Moment hierarchy for the spin-5/2 Heisenberg model on a modulated face-centred cubic lattice, J = (1, −1, −0.8, −0.6)

Spins 5/2 sit on an infinite face-centred cubic lattice with a periodic pattern of couplings. Its 3D cell has two sites (A1, A2), and A2(−1,−1,0) is A2 shifted by (−1,−1,0) cells. Each cell's twelve bonds form four symmetry classes:
class 1, J₁ = 1: A1–A2, A1–A2(−1,−1,0), A1–A2(−1,0,−1), A1–A2(0,−1,−1) (making separate nets)
class 2, J₂ = −1: A1–A1(0,1,0), A2–A2(1,0,0) (making chains)
class 3, J₃ = −0.8: A1–A2(−1,0,0), A1–A2(0,−1,0), A1–A2(0,0,−1), A1–A2(−1,−1,−1) (making separate nets)
class 4, J₄ = −0.6: A1–A1(1,0,0), A2–A2(0,1,0) (making chains)
H = Σ J Sᵢ·Sⱼ counts each bond once, with ħ = 1. Bound the ground-state energy per site, e.

Bounds and proved ranges are rounded outwards (lower ends down, upper ends up), and a tiny safety margin can shift even round values. Gaps and percentages come from the printed numbers.

Let c₁, c₂, c₃, c₄ be the means of ⟨S·S⟩ over each class. Then e = 2c₁ − c₂ − 1.6 c₃ − 0.6 c₄. Squares give a first bound. Their four-spin terms cancel by S×S = iS, and an unbonded pair is given its extreme S·S.
Let S be A1's spin, and L₁ the sum over A2, A2(−1,−1,0), A2(−1,0,−1), A2(0,−1,−1), L₂ the sum over A1(0,1,0), A1(0,−1,0), L₃ the sum over A2(−1,0,0), A2(0,−1,0), A2(0,0,−1), A2(−1,−1,−1) and L₄ the sum over A1(1,0,0), A1(−1,0,0). For U = −17.98 S − 2.5 L₁ + 2.22 L₂ + 1.7 L₃ + 1.16 L₄ + iS×(L₁ − 0.89 L₂ − 0.68 L₃ − 0.47 L₄) and V = 44.95 + S·(L₁ − 0.89 L₂ − 0.68 L₃ − 0.47 L₄),
  0 ≤ U†·U + V² = 4849.206 + 209.76 S·L₁ − 196.5903 S·L₂ − 149.4912 S·L₃ − 102.1791 S·L₄ + 15L₁² − 26.675 L₁·L₂ − 20.4 L₁·L₃ − 14.025 L₁·L₄ + 11.859275 L₂² + 18.139 L₂·L₃ + 12.47065 L₂·L₄ + 6.936 L₃² + 9.537 L₃·L₄ + 3.278475 L₄².
On average S·L₁ = 4c₁, S·L₂ = 2c₂, S·L₃ = 4c₃, S·L₄ = 2c₄, L₁² ≤ 110, L₁·L₂ ≥ −35 + 4c₃, L₁·L₃ ≥ −70 + 4c₂ + 4c₄, L₁·L₄ ≥ −35 + 4c₃, L₂² ≤ 30, L₂·L₃ ≤ 25 + 4c₁, L₂·L₄ ≤ 25, L₃² ≤ 110, L₃·L₄ ≤ 25 + 4c₁ and L₄² ≤ 30, so 949.744 c₁ − 474.7806 c₂ − 760.7648 c₃ − 285.9582 c₄ ≥ −11572.46475.
Multiplying by 0.002103 gives e ≥ −24.3369 + R, with the remainder R = 0.00269 c₁ − 0.00154 c₂ − 0.00012 c₃ + 0.00138 c₄ (rounded away from zero). Since c₁ ≥ −35/4, c₂ ≤ 25/4, c₃ ≤ 25/4 and c₄ ≥ −35/4, R ≥ −0.04599. So e ≥ −24.3829.

Any state bounds e from above. These repeat a unit along the given cell vectors, perhaps with commuting or disjoint gates on top, so that interval arithmetic can evaluate them on the infinite lattice.
optimized unit | repeated by | e ≤
two unentangled spins | (1,0,0) (0,1,0) (0,0,1) | −12.5 + 10⁻⁶
two spins with 12 commuting gates exp(−iθSᶻSᶻ), one a bond, in local axes | (1,0,0) (0,1,0) (0,0,1) | −13.2491
one 6-site cluster | (1,1,−1) (1,−1,0) (0,1,1) | −12.8127
one 6-site cluster joined by three 2-site gates | (1,1,−1) (1,−1,0) (0,1,1) | −12.9809

The matrix ⟨P†Q⟩ over any list of operators is positive semidefinite in every state. A ground state averaged over symmetries keeps its energy, so entries can be equated under translations and 8 point operations, and many vanish or coincide by spin symmetries and time reversal. Optimizing over the remaining entries, or moments, is a semidefinite program, whose dual certificate is verified in interval arithmetic. The list is centred on A1, with 1 included, and reach is the sum of an operator's sites' distances from the centre, in bonds. For example, with A1, A2, A1(0,1,0) as sites 0 to 2, the matrix's real part, summed over components, includes
P \ Q | S₀ | S₁ | S₂ | iS₀×S₁ | iS₀×S₂
S₀ | 35/4 | c₁ | c₂ | −c₁ | −c₂
S₁ | c₁ | 35/4 | c₃ | c₁ | 0
S₂ | c₂ | c₃ | 35/4 | 0 | c₂
iS₀×S₁ | −c₁ | c₁ | 0 | 1225/16 − c₁ − ⟨(S₀·S₁)²⟩ | (35/4)c₃ − Re⟨(S₀·S₁)(S₀·S₂)⟩
iS₀×S₂ | −c₂ | 0 | c₂ | (35/4)c₃ − Re⟨(S₀·S₁)(S₀·S₂)⟩ | 1225/16 − c₂ − ⟨(S₀·S₂)²⟩

rung | operators added (how many) | moments | e ≥ | relative gap to −13.2491 | uncertified c₁, c₂, c₃, c₄ | seconds
1 | Sᵢ to reach 1 (13) | 13 | −17.5001 | 32% | −8.75, 0.18, −0.18, 0.18 | <0.1
2 | Sᵢ to reach 3 (147) | 155 | −17.5001 | 32% | −8.75, 0.59, −0.59, 0.59 | 0.1
3 | Sᵢ·Sⱼ on bonds to reach 2 (36) | 275 | −17.5001 | 32% | −8.75, 0.13, −0.13, 0.13 | 0.1
4 | Sᵢ×Sⱼ on bonds to reach 3 (120) | 1175 | −13.7542 | 3.8% | −6.39, 0.16, 0.49, 0.06 | 2
5 | rank-2 SᵢSⱼ on bonds to reach 2 (36) | 1175 | −13.7542 | 3.8% | −6.39, 0.16, 0.49, 0.06 | 2
6 | Sᵢ×Sⱼ on bonds to reach 4 (216) | 2117 | −13.7498 | 3.8% | −6.38, 0.15, 0.50, 0.06 | 8
Rank 2 is the symmetric traceless part of the tensor product. The levels of a four-arm star require 4c₁ ≥ −27.5, but rungs 1, 2 and 3 have −35.00, −35.00 and −35.00. Rung 4 has −25.56. Here and below, a list inherits the bound of any list that it contains, where that is higher than its own solve gave.

Starting from rung 5's −13.7542, each group of operators is either dropped or extended by one shell, and the extensions' gains were used to choose rung 6:
operators | e ≥ if dropped | next reach (how many) | moments | e ≥ if extended
Sᵢ | −17.2510 | not run | – | –
Sᵢ·Sⱼ on bonds | −15.4292 | 3 (120) | 1548 | −13.7542
Sᵢ×Sⱼ on bonds | −17.5001 | 4 (216) | 2117 | −13.7498
rank-2 SᵢSⱼ on bonds | −13.7542 | 3 (120) | 1548 | −13.7542
Dropping Sᵢ×Sⱼ on bonds costs most, 3.7459 or 742% of that rung's gap. Of the extensions that were run, that of Sᵢ×Sⱼ on bonds gains most, 0.0044 or 0.87% of that rung's gap.

Rung 6 raises the −24.3829 worked out above to −13.7498, with a separate certificate that isn't printed. So −13.7498 ≤ e ≤ −13.2491, which is 0.7491 to 1.2498 below the unentangled state's −12.5. Minimizing and maximizing a mean under rung 5 and e ≤ −13.2491 bounds it too.
symmetry-averaged mean | rung 6, uncertified | best trial state | proved range
c₁ | −6.383 | −6.499 | −6.703 to −4.781 (valid, but the solve stopped short)
c₂ | 0.153 | 5.856 | −6.104 to 6.129
c₃ | 0.499 | −5.699 | not run
c₄ | 0.055 | 5.856 | −6.285 to 6.129
S·S on A1–A1(0,0,1) (2 steps) | −0.475 | not run | ≥ −7.188
S·S on A1–A1(1,1,0) (2 steps) | 6.315 | not run | ≥ 2.401
S·S on A1–A2(0,0,1) (3 steps) | 0.554 | not run | ≥ −6.606
S·S on A1–A2(1,1,0) (3 steps) | −5.692 | not run | not run

At other values of J₃, rung 5 and a state with commuting gates, its repeating unit and angles chosen afresh for each row, give these bounds, beside the rung's uncertified means:
J₃ | e ≥ | e ≤ | relative gap | c₁ | c₂ | c₃ | c₄ | S·S on A1–A1(0,0,1)
−1.4 | −20.6573 | −20.4726 | 0.90% | −6.52 | −5.75 | 6.04 | −5.91 | −6.32
−1.2 | −18.2546 | −18.0429 | 1.2% | −6.51 | −5.61 | 5.96 | −5.79 | −6.26
−1 | −15.8982 | −15.6374 | 1.7% | −6.49 | −5.35 | 5.80 | −5.55 | −6.16
−0.6 | −15.7685 | −15.5722 | 1.3% | −6.59 | 5.87 | −5.67 | 5.87 | 5.80
−0.4 | −18.1091 | −17.9626 | 0.82% | −6.61 | 6.05 | −5.99 | 6.05 | 6.04
0 | −23.0184 | −22.8725 | 0.64% | −6.58 | 6.17 | −6.25 | 6.17 | 6.20